Blume–Emery–Griffiths model on the triangles-in-kagome lattice, with J₁, J₁′, K₁ and D

The infinite triangles-in-kagome lattice has sites (2,0), (0,2), (2,2) of type A and (−1,−1), (2,−1), (1,1), (2,1), (−1,2), (1,2) of type B, repeated with periods (4,0) and (0,4), with metric R² = x² + xy + y². Each site has a spin S = 0 or ±1, and H = Σ J SᵢSⱼ + Σ K Sᵢ²Sⱼ² + Σ D Sᵢ², counting each pair once, with couplings labelled by symmetry class.

class | R² | example | pairs per site
1 | 1 | (2,0) to (1,1), A–B | 4/3
1′ | 1 | (1,1) to (2,1), B–B | 2/3

Bound the ground-state energy per site, E₀, for (J₁, J₁′, K₁, D) = (10, 9, 7, 4), (8, 8, 8, 1) and (6, 6, −2, 5).

With spatial averages Q = ⟨S²⟩, C = ⟨SᵢSⱼ⟩ and X = ⟨Sᵢ²Sⱼ²⟩, the energy per site is E = (4/3)J₁C₁ + (2/3)J₁′C₁′ + (4/3)K₁X₁ + (1/3)DQ_A + (2/3)DQ_B. An inequality that holds in every state of a small cluster can be averaged over all the cluster's symmetry images. That makes it a linear constraint on these moments in any configuration, periodic or not. Below, a, b, c, … are the values on a cluster's sites, in order, and brackets give the classes of their pairs. Each step adds a constraint that the last optimum violates, and minimizes E again. The steps were picked from a wider search, with the final certificate known.

For (10, 9, 7, 4), E = (4/3)Q_A + (8/3)Q_B + (40/3)C₁ + 6C₁′ + (28/3)X₁. Term by term, E ≥ −58/3 at the moments (Q_A, Q_B, C₁, C₁′, X₁) = (0, 0, −1, −1, 0).
On the pair a (2,0), b (1,1) [types AB; in class 1], ab + a²b² ≥ 0 in all 3² states, so L₁ = C₁ + X₁ ≥ 0. It was −1 at the last optimum; now linear programming gives E ≥ −10 at (0, 0, −1, −1, 1).
On the sites of L₁, b² − a²b² ≥ 0 in all 3² states, so L₂ = Q_B − X₁ ≥ 0. It was −1; now E ≥ −22/3 at (0, 1, −1, −1, 1).
On the sites of L₁, a² − a²b² ≥ 0 in all 3² states, so L₃ = Q_A − X₁ ≥ 0. It was −1; now E ≥ −6 at (0, 0, 0, −1, 0).
On the equilateral triangle a (1,1), b (2,1), c (1,2) [types BBB; all pairs in class 1′], ab + ac + bc ≥ −1 in all 3³ states, so L₄ = 1 + 3C₁′ ≥ 0. It was −2; now E ≥ −2 at (0, 0, 0, −1/3, 0).
On (2,0), (1,1), (2,1) [types ABB; ab, ac in class 1; bc in 1′], 2a² + b² + c² + 2ab + 2ac + 2bc − a²b² − a²c² ≥ 0 in all 3³ states, so L₅ = Q_A + Q_B + 2C₁ + C₁′ − X₁ ≥ 0. It was −1/3; now E ≥ −14/9 at (1/3, 0, 0, −1/3, 0).
On the sites of L₄, a² + b² + c² + 2ab + 2ac + 2bc ≥ 0 in all 3³ states, so L₆ = Q_B + 2C₁′ ≥ 0. It was −2/3; now E ≥ −2/3 at (1/6, 2/3, −1/6, −1/3, 1/6).
The certificate is E + 2/3 = (32/3)L₁ + (2/3)L₄ + (4/3)L₅ + (4/3)L₆, in which no term is negative. From above, a search of periodic cells suggests S = −1 at (2,0), (1,2), (3,2); S = +1 at (1,1), (2,2), (3,3); otherwise S = 0, with periods (4,0), (0,4) (9-site cell). Per cell SᵢSⱼ sums to −4 over 12 and −2 over 6 pairs, and the moments are (2/3, 2/3, −1/3, −1/3, 1/3), so E₀ = −2/3.
Relative to the ordering energy (a uniformly random configuration’s energy minus this one’s), 184/27 + 2/3 = 202/27, the gap went 250%, 125%, 89%, 71%, 18%, 12%, 0, and dropping one constraint reopens it to 116% (L₁), 4.5% (L₄), 18% (L₅) or 12% (L₆).

For (8, 8, 8, 1), E = (1/3)Q_A + (2/3)Q_B + (32/3)C₁ + (16/3)C₁′ + (32/3)X₁. With L₁ to L₆, E ≥ −4/3 at (0, 2/3, 0, −1/3, 0).
The certificate is E + 4/3 = (32/3)L₁ + (4/3)L₄ + (2/3)L₆ + (1/3)Q_A. Take S = −1 at (1,2), (2,3); S = +1 at (1,1), (3,2); otherwise S = 0, with periods (4,0), (0,4) (9-site cell). Per cell SᵢSⱼ sums to 0 over 12 and −2 over 6 pairs, which matches the optimum, so E₀ = −4/3.
Relative to the ordering energy, 146/27 + 4/3 = 182/27, dropping one constraint reopens the gap to 124% (L₁), 9.9% (L₄) or 4.9% (L₆). For general couplings the multipliers are 4J₁/3 on L₁, (4J₁ − 4K₁)/3 on L₃, (2J₁′ − 4D)/9 on L₄, 2D/3 on L₆ and (4K₁ + D − 4J₁)/3 on Q_A. Varying K₁ alone, the proof holds for 31/4 ≤ K₁ ≤ 8.

For (6, 6, −2, 5), E = (5/3)Q_A + (10/3)Q_B + 8C₁ + 4C₁′ − (8/3)X₁. With L₁ to L₆, E ≥ −61/27 at (1, 1, −5/9, −1/3, 5/9).
On the sites of L₁, −a² − b² + a²b² ≥ −1 in all 3² states, so L₇ = 1 − Q_A − Q_B + X₁ ≥ 0. It was −4/9; now E ≥ −31/15 at (1, 2/5, −2/5, −1/5, 2/5).
On the sites of L₅, b² + c² + ab + ac + 2bc ≥ 0 in all 3³ states, so L₈ = Q_B + C₁ + C₁′ ≥ 0. It was −1/5; now E ≥ −2 at (1, 1/2, −1/2, 0, 1/2).
On a (2,0), b (1,1), c (2,1), d (0,2), e (1,2), f (2,2) [types ABBABA], add these lines, whose means follow the arrows:
  b² + c² + e² → 3Q_B
  ab + ac + bd + cf + de + ef → 6C₁
  bc + be + ce → 3C₁′
Over 3⁶ states the least sum is −1, so L₉ = 1 + 3Q_B + 6C₁ + 3C₁′ ≥ 0. It was −1/2; now E ≥ −17/9 at (1, 2/3, −2/3, 1/3, 2/3).
The certificate is E + 17/9 = (10/3)L₅ + (2/3)L₇ + (2/9)L₉ + (1 − Q_A). Take S = 0 where x − y ≡ 1 mod 4; S = +1 for 0; otherwise S = −1 (9-site cell). Per cell SᵢSⱼ sums to −4 over 12 and −2 over 6 pairs, and the moments are (1, 2/3, −1/3, −1/3, 2/3), so E₀ = −17/9.
Relative to the ordering energy, 58/27 + 17/9 = 109/27, the gap went 9.2%, 4.4%, 2.8%, 0, and dropping one constraint reopens it to 28% (L₅), 5.5% (L₇) or 2.8% (L₉).

The searches whose results were kept took 0.06 s, with candidate clusters and inequalities already listed.